A Landau-level droplet of seven spin-polarized fermions at L = 59 with Gaussian repulsion: bounds from smaller clusters

Seven spin-polarized fermions in the plane are restricted to one Landau level, with orbitals of angular momentum 0, 1, 2, … and total angular momentum L = 59, which leaves 5,102 states. A pair of relative angular momentum m (odd) has the energy V_m = (9/10)^m, as for a Gaussian potential in the lowest level. Bound the least interaction energy E.

Bounds are rounded outwards (lower ones down, upper ones up), the certificate's constant down, and the first term of each S(x) up. Gaps come from the printed numbers.

The energy is Σ V_m n_m, where n_m ≥ 0 is the mean number of pairs with that m, so conditions on the n_m bound it from below. The m of the 21 pairs sum to 7/2 times the part of L that isn't in the centre of mass, so Σ m n_m ≤ 7·59/2 = 206.5, a mean m ≤ 59/6. The optimum, on the convex hull of V_m, is n₉ = 12.25 and n₁₁ = 8.75, with V₉ ≈ 0.3874 and V₁₁ ≈ 0.3138, so E ≥ 12.25·0.3874 + 8.75·0.3138 → 7.49.

The guiding-centre structure factor at wave number √x is a mean square. Averaged over directions, that says S(x) = 3.5 exp(x/2) + Σ n_m L_m(x) ≥ 0, with Laguerre's L_m. With the first term rounded up, that optimum has S(0.4) ≈ 4.28 + 12.25·(−0.492) + 8.75·(−0.445) ≈ −5.6. Imposing it at 19 points up to x = 5 gives 8.73, at n₁ ≈ 4.17, n₇ ≈ 3.83, n₉ ≈ 0.0656, n₁₃ ≈ 9.54 and n₁₅ ≈ 3.39 (rounded afterwards). The rounded certificate is V_m ≥ 0.7597 − 0.0299 m + 0.249 L_m(0.3) + 0.0036 L_m(2) + 0.00014 L_m(5) for m = 1, 3, …, 59, so E ≥ 21·0.7597 − 0.0299·206.5 − 0.249·4.07 − 0.0036·9.52 − 0.00014·42.64 ≥ 8.72. The unrounded certificate, which isn't printed, proves the stronger 8.73.

Clusters give another bound. Let e_k(M) be the least energy of k particles with angular momentum M. Any k of the seven have the same energy per pair as the whole, and a mean internal M ≤ 59(k − 1)/6, so the lower convex hull of e_k over all M ≤ 59 bounds that energy. Only M near the mean are listed, but the hull also takes in the others, bounded by diagonalization or by the hull for k − 1.
k = 3, mean M ≤ 59/3: for M = 15 to 24, e₃ ≥ 1.3897, 1.3897, 1.3093, 1.1914, 1.1914, 1.1313, 1.0214, 1.0214, 0.9774, 0.8757. The hull rests on M = 18 and 21, so E ≥ (21/3)·[(4/9)·1.1914 + (5/9)·1.0214] ≥ 7.67.
k = 4, mean M ≤ 59/2: for M = 25 to 34, e₄ ≥ 2.7197, 2.5977, 2.5977, 2.5064, 2.4156, 2.3004, 2.3004, 2.2299, 2.1493, 2.0403. The hull rests on M = 26 and 30, so E ≥ (21/6)·[(1/8)·2.5977 + (7/8)·2.3004] ≥ 8.18.

From above, the best single configuration, in the orbitals 2, 7, 8, 9, 10, 11, 12, has n₁, n₃, …, n₁₅ ≈ 2.77, 2.51, 2.12, 1.98, 2.24, 1.97, 1.40, 1.65 and, from all its unrounded n_m, E ≤ 9.31. Diagonalization gives 2.06, 2.50, 2.52, 1.92, 2.04, 2.18, 2.00, 1.82 and E ≤ 8.99.
bound | largest matrix | E ≥ | gap/8.99 | time
pairs | 1 | 7.49 | 17% | –
pairs and S(x) | 1 | 8.73 | 2.9% | 40 ms
k = 3 | 48 | 7.67 | 15% | 10 ms
k = 4 | 511 | 8.18 | 9.0% | 0.3 s

For L = 56 to 61, the best of these methods, rerun at each L, put E in [9.04, 9.28], [8.94, 9.23], [8.83, 9.12], [8.73, 8.99], [8.62, 8.87], [8.52, 8.76].